Model of an ion on its second red and first blue sidebands: which of two sectors lies lower

A doublet (σz = ±1, σ₊ = σ₋† = |↑⟩⟨↓|) couples to an untruncated oscillator a. In units of a's quantum,
H = a†a + 0.1σz + 0.25(a²σ₊ + a†²σ₋) + 0.4(a†σ₊ + aσ₋).
E₁ is the lowest energy among the states that H connects to |0,↓⟩ (no quanta), and E₂ the same for |0,↑⟩. Enclose E₂ − E₁.

Bounds are rounded outwards (lower ones down, upper ones up), and pivots are rounded down. Gaps come from the printed numbers.

First sector. a²σ₊ annihilates |0,↓⟩, and a†σ₊ and a†²σ₋ alternately generate |0,↓⟩, |1,↑⟩, |3,↓⟩, |4,↑⟩, |6,↓⟩, …. In this chain d(n) = ⟨n|H|n⟩ and β(n) = ⟨n−1|H|n⟩², counting sites from 0.
|3j,↓⟩: d(2j) = 3j − 0.1, β(2j) = 0.0625(3j)(3j−1).
|3j+1,↑⟩: d(2j+1) = (3j+1) + 0.1 = 3j + 1.1, β(2j+1) = 0.16(3j+1).
Thus d = −0.1, 1.1, 2.9, 4.1, 5.9, 7.1, 8.9, 10.1, … and β = 0, 0.16, 0.375, 0.64, 1.875, 1.12, 4.5, 1.6, ….

Second sector. aσ₋ annihilates |0,↑⟩, and a†²σ₋ and a†σ₊ alternately generate |0,↑⟩, |2,↓⟩, |3,↑⟩, |5,↓⟩, |6,↑⟩, ….
|3j,↑⟩: d(2j) = 3j + 0.1, β(2j) = 0.16(3j).
|3j+2,↓⟩: d(2j+1) = (3j+2) − 0.1 = 3j + 1.9, β(2j+1) = 0.0625(3j+2)(3j+1).
Thus d = 0.1, 1.9, 3.1, 4.9, 6.1, 7.9, 9.1, 10.9, … and β = 0, 0.125, 0.48, 1.25, 0.96, 3.5, 1.44, 6.875, ….

In the first sector, ψ = (50, −17, 3, −1) has Σψ² = 2799 and Σdψ² = −250 + 317.9 + 26.1 + 4.1 = 98.1, and the links subtract 2(850√0.16 + 51√0.375 + 3√0.64) ≥ 747.2, so ⟨H⟩ ≤ (98.1 − 747.2)/2799 ≤ −0.231. For any weight q > 0, a link can lower the energy by at most qψ(n)² + (β/q)ψ(n−1)², by a completed square. So H ≥ diag R, with R(n) = d(n) − q(n) − β(n+1)/q(n+1) and q(0) = 0. In the second sector, q(2j) = 0.625(3j) and q(2j+1) = 0.625(3j+2) give
R(2j) = 3j + 0.1 − 0.625(3j) − 0.1(3j+1) = 0.825j,
R(2j+1) = 3j + 1.9 − 0.625(3j+2) − 0.256 = 1.125j + 0.394.
Beyond site 3, R(n) ≥ R(4) = 1.65 ≥ x = 0.025, so there the pivots of H − x, eliminated inwards by p(n) = d(n) − x − β(n+1)/p(n+1), are at least q(n). From q(4) = 3.75, rounding down:
p(3): 4.875 − 0.96/3.75 → 4.619
p(2): 3.075 − 1.25/4.619 → 2.804
p(1): 1.875 − 0.48/2.804 → 1.703
p(0): 0.075 − 0.125/1.703 → 0.001
All are positive, so E₂ ≥ 0.025 > −0.231 ≥ E₁.

Conversely, for E₂, ψ = (20, −4, 1) has Σψ² = 417 and Σdψ² = 40 + 30.4 + 3.1 = 73.5, and the links subtract 2(80√0.125 + 4√0.48) ≥ 62.11, so ⟨H⟩ ≤ (73.5 − 62.11)/417 ≤ 0.028. For E₁, q(2j) = 0.625(3j) and q(2j+1) = 0.625(3j+1) give
R(2j) = 3j − 0.1 − 0.625(3j) − 0.256 = 1.125j − 0.356,
R(2j+1) = 3j + 1.1 − 0.625(3j+1) − 0.1(3j+2) = 0.825j + 0.275.
Beyond site 3, R(n) ≥ R(4) = 1.894 ≥ x = −0.234, and from q(4) = 3.75:
p(3): 4.334 − 1.875/3.75 → 3.834
p(2): 3.134 − 0.64/3.834 → 2.967
p(1): 1.334 − 0.375/2.967 → 1.207
p(0): 0.134 − 0.16/1.207 → 0.001
Hence 0.256 ≤ E₂ − E₁ ≤ 0.028 + 0.234 = 0.262.

With more digits, and the two gaps' sum relative to the splitting of about 0.259:
last site kept | E₁ | E₂ | both gaps/splitting | decided | time
1 | [−0.241, −0.221] | [0.022, 0.034] | 0.12 | yes | 6 ms
2 | [−0.2331, −0.2319] | [0.02622, 0.02719] | 0.0084 | yes | 5 ms
3 | [−0.232648, −0.232567] | [0.026564, 0.026601] | 4.6e-4 | yes | 6 ms
4 | [−0.2326164, −0.2326141] | [0.0265756, 0.0265787] | 2.1e-5 | yes | 6 ms
So 0.2591897 ≤ E₂ − E₁ ≤ 0.2591951 from the last row, against 0.2 without the coupling. The last row's upper states have ⟨a†a⟩ ≈ 0.112 and ⟨σz⟩ ≈ −0.802, against ⟨a†a⟩ ≈ 0.0907 and ⟨σz⟩ ≈ 0.917 (uncertified).

With the couplings scaled by λ:
λ | E₂ − E₁
0.25 | [0.203, 0.204]
0.5 | [0.215, 0.216]
0.75 | [0.234, 0.235]
1 | [0.259, 0.260]
1.25 | [0.287, 0.288]
1.5 | [0.317, 0.318]
2 | [0.354, 0.355]